The saturation field of the two-orbital Kanamori model on the zigzag ladder

Spin-½ electrons move on an infinite one-dimensional lattice. Each site i also has a second orbital, labelled i′. The bonds are of two types:
  α (first neighbours): j–(j+1), with t = 1, t′ = 1
  β (second neighbours): j–(j+2), with t = 0.3, t′ = 0.3
Each site has four bonds.

  H = Σ_bonds [−t T_ij − t′ T_i′j′] + Σ_sites [U d_i + U₂ d_i′ + ε′ n_i′ + U′ n_i n_i′ − J_H(2 S_i·S_i′ + (1/2) n_i n_i′ − P_ii′)],

with T_ij = Σ_σ (c†_iσ c_jσ + h.c.), n_i = n_i↑ + n_i↓, d_i = n_i↑ n_i↓, S_i the spin at i and P_ij = c†_i↑ c†_i↓ c_j↓ c_j↑ + h.c. Here U = 2, U₂ = 2, ε′ = 1, U′ = 1 and J_H = 0.5. There are n = 2 electrons per site. A field adds −ω times the total Sᶻ. What is the least ω = ω_c at which the state with all spins up is a ground state?

Bounds are rounded outwards (lower ones down, upper ones up), and Lanczos's values of Δ up. Percentages come from the printed bounds.

A lower bound on ω_c. The polarized state cannot hop, and is an eigenstate of H with energy 1.5 per site. If one flipped spin changes H by Δ, a dilute gas of them wins for ω < −Δ. Apply S⁻_i + S⁻_i′, summed over the cells R with phase exp(ikR) at k = π. Lanczos's recursion from this state has the diagonal elements 0, 2.5, 2.5, 2.5, 2.5 and squared couplings 8, 4, 4, 4. Two vectors give Δ = 1.25 − √(1.5625 + 8) ≤ −1.8423, and further ones −2.1265, −2.1918 and −2.2095.
A larger basis has every configuration, up to translation, that H reaches in a few steps from a flip within one site. With 148 of them, the lowest Δ is about 0.000 at k = 0, −0.287 at π/6, −1.271 at π/3, −2.097 at π/2, −2.540 at 2π/3, −2.654 at 5π/6 and −2.640 at π. At k = 5π/6 the proved bounds are:
steps | configurations | ω_c is at least
1 | 20 | 2.3276
2 | 36 | 2.5728
3 | 52 | 2.6275
4 | 68 | 2.6442
6 | 100 | 2.6524
9 | 148 | 2.6538
12 | 196 | 2.6539
The flip can also fall apart. A hole at k = 5π/6 changes H by at most −2.9320, and a distant down electron at k = 0 by at most 0.4000, so ω_c ≥ 2.532, which is no better.

An upper bound. Spread the terms of one cell of H − ωSᶻ − μ Σ (n_i + n_i′) over equivalent places in a cluster operator h, or in several (I, II, …). The whole is then a positive sum of symmetric copies of these, so if all spins up is lowest in each, it is an exact ground state. The table has the least ω for which this was proved, with each type of term's total shared equally and with the shares optimized. In equal sharing, each of several clusters counts once for every symmetric copy that it has per cell.
row | sites | bonds | equal weights | optimized | excess over 2.6539 | seconds
(a) | 0 1; 0 2 | 1α; 1β | 7.054 | 4.266 | 61% | 0.4
(b) | 0 1 2 | 2α 1β | 3.267 | 2.945 | 11% | 0.7
(c) | 0 1 2 3 | 3α 2β | 3.245 | 2.850 | 7.4% | 18

Row (a), with sites numbered from 1 as listed, has bonds α 12 in I and β 12 in II. At ω = 4.27 and μ = 2.277, take
  h on I = −T_12 − T_1′2′ + 0.384(P_11′ + P_22′)/2 − 1.072(S_1·S_1′ + S_2·S_2′)/2 + 1.311(d_1 + d_2)/2 + 1.516(d_1′ + d_2′)/2 + 0.501(n_1 n_1′ + n_2 n_2′)/2 − 0.808(n_1′ + n_2′)/2 − 1.474(n_1 + n_2)/2 − 3.277(Sᶻ_1 + Sᶻ_2)/2 − 3.236(Sᶻ_1′ + Sᶻ_2′)/2.
  h on II = −0.3 T_12 − 0.3 T_1′2′ + 0.116(P_11′ + P_22′)/2 + 0.072(S_1·S_1′ + S_2·S_2′)/2 + 0.689(d_1 + d_2)/2 + 0.484(d_1′ + d_2′)/2 + 0.249(n_1 n_1′ + n_2 n_2′)/2 − 0.469(n_1′ + n_2′)/2 − 0.803(n_1 + n_2)/2 − 0.993(Sᶻ_1 + Sᶻ_2)/2 − 1.034(Sᶻ_1′ + Sᶻ_2′)/2.
All spins up has −5.3055 and −2.0185. With Sᶻ lower by ½, 1, 3/2, … the lowest levels exceed that by about 0.10, 0.001, 0.15, 0.14, 1.77, 3.26, 4.99, 6.51 on I; 0.007, 0.0009, 0.02, 0.04, 0.51, 1.00, 1.54, 2.03 on II. So ω_c ≤ 4.27. The table's 4.266 has a separate certificate, not shown, with less rounded coefficients.

Row (b) has bonds α 12 23, β 13. At ω = 2.95 and μ = 1.811, take
  h = −(T_12 + T_23)/2 − (T_1′2′ + T_2′3′)/2 − 0.3 T_13 − 0.3 T_1′3′ + 0.218(P_11′ + P_33′)/2 + 0.282 P_22′ − 0.48(S_1·S_1′ + S_3·S_3′)/2 − 0.52 S_2·S_2′ + 1.089(d_1 + d_3)/2 + 0.911 d_2 + 0.272(d_1′ + d_3′)/2 + 1.728 d_2′ + 0.341(n_1 n_1′ + n_3 n_3′)/2 + 0.409 n_2 n_2′ − 0.04(n_1′ + n_3′)/2 − 0.771 n_2′ − 0.655(n_1 + n_3)/2 − 1.156 n_2 − 1.314(Sᶻ_1 + Sᶻ_3)/2 − 1.636 Sᶻ_2 − 1.924(Sᶻ_1′ + Sᶻ_3′)/2 − 1.026 Sᶻ_2′.
All spins up has −5.072. The levels exceed that by about 0.02, 0.002, 0.01, 0.004, 0.02, 0.27, 0.74, 1.65, 2.77, 3.72, 4.82, 5.90. So ω_c ≤ 2.95. The table's 2.945 has a separate certificate.

Row (c) has bonds α 12 23 34, β 13 24. At ω = 2.86 and μ = 1.799, take
  h = −0.51(T_12 + T_34)/2 − 0.49 T_23 − 0.5(T_1′2′ + T_3′4′)/2 − 0.5 T_2′3′ − 0.3(T_13 + T_24)/2 − 0.3(T_1′3′ + T_2′4′)/2 + 0.055(P_11′ + P_44′)/2 + 0.445(P_22′ + P_33′)/2 − 0.084(S_1·S_1′ + S_4·S_4′)/2 − 0.916(S_2·S_2′ + S_3·S_3′)/2 + 0.219(d_1 + d_4)/2 + 1.781(d_2 + d_3)/2 + 0.129(d_1′ + d_4′)/2 + 1.871(d_2′ + d_3′)/2 + 0.134(n_1 n_1′ + n_4 n_4′)/2 + 0.616(n_2 n_2′ + n_3 n_3′)/2 − 0.02(n_1′ + n_4′)/2 − 0.779(n_2′ + n_3′)/2 − 0.034(n_1 + n_4)/2 − 1.765(n_2 + n_3)/2 − 0.766(Sᶻ_1 + Sᶻ_4)/2 − 2.094(Sᶻ_2 + Sᶻ_3)/2 − 0.876(Sᶻ_1′ + Sᶻ_4′)/2 − 1.984(Sᶻ_2′ + Sᶻ_3′)/2.
All spins up has −4.958. The levels exceed that by about 0.005, 0.002, 0.008, 0.005, 0.01, 0.11, 0.33, 0.53, 0.78, 1.20, 1.63, 2.26, 3.16, 3.90, 4.90, 5.72. So ω_c ≤ 2.86. The table's 2.850 has a separate certificate.

Row (c) is best, and equal weights reach only 3.245. Result: 2.6539 ≤ ω_c ≤ 2.85. So no larger complex can lie more than 0.1961 per flip below the best of the trial states. The upper bound comes from the separate certificate for row (c).